A correlation in the hard-core lattice gas on the bow-tie lattice with two types of bond

The infinite bow-tie lattice has sites A and B in each cell (x,y). With a bare letter meaning cell 0, the bonds of type 1 are the translates of A–A(1,0), A–B and A–B(0,−1); those of type 2 are the translates of A–B(−1,0) and A–B(−1,−1). Each site holds n = 0 or 1 particles. The Boltzmann weight has a factor (1 − nᵢnⱼ) for each bond of type 1, (2/3)^(nᵢnⱼ) for each bond of type 2 and (1/2)^nᵢ for each site. Bound ⟨nᵢnⱼ⟩ on sites A and B(−1,−1), averaged over the lattice's symmetries, in any periodic Gibbs state.

Bounds are rounded outwards (lower ones down, upper ones up), and the gaps between them come from the printed numbers.

Averaging over lattice symmetries keeps a state Gibbs. In a Gibbs state any finite set of free sites has Boltzmann probabilities given its boundary (the Dobrushin–Lanford–Ruelle equations), but the boundary's distribution is unknown. So any quantity's average lies between its least and greatest conditional mean, and terms that average to zero by symmetry may be added to it first. The tables give these conditional means, with one boundary state for each distinct row of means, and in each ⟨X⟩ is the wanted average. Boundary states that break an exclusion, or leave the free sites no allowed state, cannot occur and are left out.

Let site 0 = A be free, with the boundary 1 = A(1,0), 2 = A(−1,0), 3 = B, 4 = B(0,−1), 5 = B(−1,0), 6 = B(−1,−1). Take X = (n₀n₅ + n₀n₆)/2, Y = (n₃ + n₄)/2 and V = (n₅ + n₆)/2. By symmetry ⟨Y⟩ = ⟨V⟩.
boundary | odds 0:1 | X | Y | V | X + (1/11)(Y − V)
000000 | 2:1 | 0 | 0 | 0 | 0
000001 | 3:1 | 1/8 | 0 | 1/2 | 0.080
000011 | 9:2 | 2/11 | 0 | 1 | 1/11
000100 | 1:0 | 0 | 1/2 | 0 | 0.045
000101 | 1:0 | 0 | 1/2 | 1/2 | 0
000111 | 1:0 | 0 | 1/2 | 1 | −0.045
001100 | 1:0 | 0 | 1 | 0 | 1/11
001101 | 1:0 | 0 | 1 | 1/2 | 0.045
001111 | 1:0 | 0 | 1 | 1 | 0
100001 | 1:0 | 0 | 0 | 1/2 | −0.045
100011 | 1:0 | 0 | 0 | 1 | −0.091
X is least at 000000, 000100 and seven other rows, so ⟨X⟩ ≥ 0. X + (1/11)(Y − V) is greatest at 000011 and 001100, so ⟨X⟩ ≤ 1/11.

Let sites 0 = B(0,−1) and 1 = A be free, with the boundary 2 = A(0,−1), 3 = A(1,−1), 4 = A(1,0), 5 = A(−1,0), 6 = B, 7 = B(−1,0), 8 = B(−1,−1). Take X = n₀n₃, Y = n₁, V = n₃ and W = n₄. By symmetry ⟨Y⟩ = ⟨V⟩ and ⟨Y⟩ = ⟨W⟩.
boundary | odds 00:01:10 | X | Y | V | W | X + (1/5)(Y − V) − (1/20)(Y − W)
0000000 | 2:1:1 | 0 | 1/4 | 0 | 0 | 0.038
0000001 | 6:2:3 | 0 | 2/11 | 0 | 0 | 0.027
0000011 | 18:4:9 | 0 | 4/31 | 0 | 0 | 0.019
0000100 | 2:0:1 | 0 | 0 | 0 | 0 | 0
0010000 | 3:0:1 | 0 | 0 | 0 | 1 | 1/20
0100000 | 6:3:2 | 2/11 | 3/11 | 1 | 0 | 0.023
0100001 | 3:1:1 | 1/5 | 1/5 | 1 | 0 | 0.030
0100011 | 9:2:3 | 3/14 | 1/7 | 1 | 0 | 0.036
0100100 | 3:0:1 | 1/4 | 0 | 1 | 0 | 1/20
0110000 | 9:0:2 | 2/11 | 0 | 1 | 1 | 0.032
1000000 | 2:1:0 | 0 | 1/3 | 0 | 0 | 1/20
X is least at 0000000, 0000001 and four other rows, so ⟨X⟩ ≥ 0. X + (1/5)(Y − V) − (1/20)(Y − W) is greatest at 0010000, 0100100 and 1000000, so ⟨X⟩ ≤ 1/20.

Let sites 0 = B(−1,−1), 1 = B(0,−1) and 2 = A be free, with the boundary 3 = A(−1,−1), 4 = A(−1,0), 5 = A(0,−1), 6 = A(1,−1), 7 = A(1,0), 8 = B, 9 = B(−1,0). Take X = n₀n₂, Y = n₀, V = n₈ and W = n₂n₉. By symmetry ⟨Y⟩ = ⟨V⟩ and ⟨X⟩ = ⟨W⟩.
boundary | odds 000:001:010:100:101:110 | X | Y | V | W | X − (X − W) | X − (2/45)(Y − V) − (2/31)(X − W)
0000000 | 12:6:6:6:2:3 | 2/35 | 11/35 | 0 | 0 | 0 | 0.039
0000001 | 36:12:18:18:4:9 | 4/97 | 31/97 | 0 | 16/97 | 0.165 | 0.035
0000010 | 4:0:2:2:0:1 | 0 | 1/3 | 1 | 0 | 0 | 0.030
0000100 | 6:0:2:3:0:1 | 0 | 1/3 | 0 | 0 | 0 | −0.015
0001000 | 6:3:2:3:1:1 | 1/16 | 5/16 | 0 | 0 | 0 | 199/4464
0001001 | 18:6:6:9:2:3 | 1/22 | 7/22 | 0 | 2/11 | 0.182 | 0.040
0010000 | 18:9:0:6:2:0 | 2/35 | 8/35 | 0 | 0 | 0 | 0.043
0010001 | 27:9:0:9:2:0 | 2/47 | 11/47 | 0 | 11/47 | 0.234 | 0.0445
0010010 | 3:0:0:1:0:0 | 0 | 1/4 | 1 | 0 | 0 | 0.033
0010100 | 3:0:0:1:0:0 | 0 | 1/4 | 0 | 0 | 0 | −0.011
0100000 | 2:0:1:0:0:0 | 0 | 0 | 0 | 0 | 0 | 0
0100010 | 2:0:1:0:0:0 | 0 | 0 | 1 | 0 | 0 | 0.044
1000001 | 6:2:3:0:0:0 | 0 | 0 | 0 | 2/11 | 0.182 | 0.012
1001001 | 3:1:1:0:0:0 | 0 | 0 | 0 | 1/5 | 0.200 | 0.013
X − (X − W) is least at 0000000, 0000010 and seven other rows, so ⟨X⟩ ≥ 0. X − (2/45)(Y − V) − (2/31)(X − W) is greatest at 0001000, so ⟨X⟩ ≤ 199/4464.

Using every such identity gives a linear program for the boundary states' probabilities. Each row below adds one set of free sites, which replaces any that it contains. Gaps are relative to |⟨nᵢnⱼ⟩|, which is 0.0279 at the last row's midpoint.
region added | unknowns | ⟨nᵢnⱼ⟩ ≥ | ⟨nᵢnⱼ⟩ ≤ | gap | time
each single site | 32 | 0.000 | 0.043 | 154% | 0.01 s
B(−1,−1), A | 60 | 0.019 | 0.036 | 61% | 0.01 s
B(0,−1), A | 120 | 0.0246 | 0.0347 | 36% | 0.04 s
A, A(1,0) | 212 | 0.0249 | 0.0316 | 24% | 0.07 s
B(−1,−1), B(0,−1), A | 152 | 0.0249 | 0.0315 | 24% | 0.03 s
B(−1,−1), B(−1,0), A | 212 | 0.0252 | 0.0310 | 21% | 0.07 s
B(−1,0), A, B, A(0,1) | 230 | 0.0252 | 0.0310 | 21% | 0.06 s
B(−1,−1), B(0,−1), B(−1,0), A, B | 230 | 0.0257 | 0.0310 | 19% | 0.07 s
B(−1,−1), B(0,−1), B(−1,0), A, B, A(0,1) | 332 | 0.0264 | 0.0294 | 11% | 0.2 s
B(−1,0), A, B, B(−1,1), A(0,1), B(0,1), A(0,2) | 404 | 0.0264 | 0.0293 | 10% | 0.2 s

In row 9, the range is [0.0000, 0.0586] from one region and its own symmetries alone, [0.0235, 0.0325] with identities between single sites and [0.0260, 0.0297] with those between pairs. The largest shifts, in total variation, that each neighbour alone can cause in a site's distribution sum to as much as 4×1/3 + 2×1/12 = 1.50, so Dobrushin's criterion does not apply. With the weight (2/3)^(nᵢnⱼ) changed to w^(nᵢnⱼ), row 9 gives [0.0125, 0.0136] at w = 1/3, [0.0194, 0.0212] at w = 1/2, [0.0321, 0.0365] at w = 4/5 and [0.0352, 0.0407] at w = 7/8.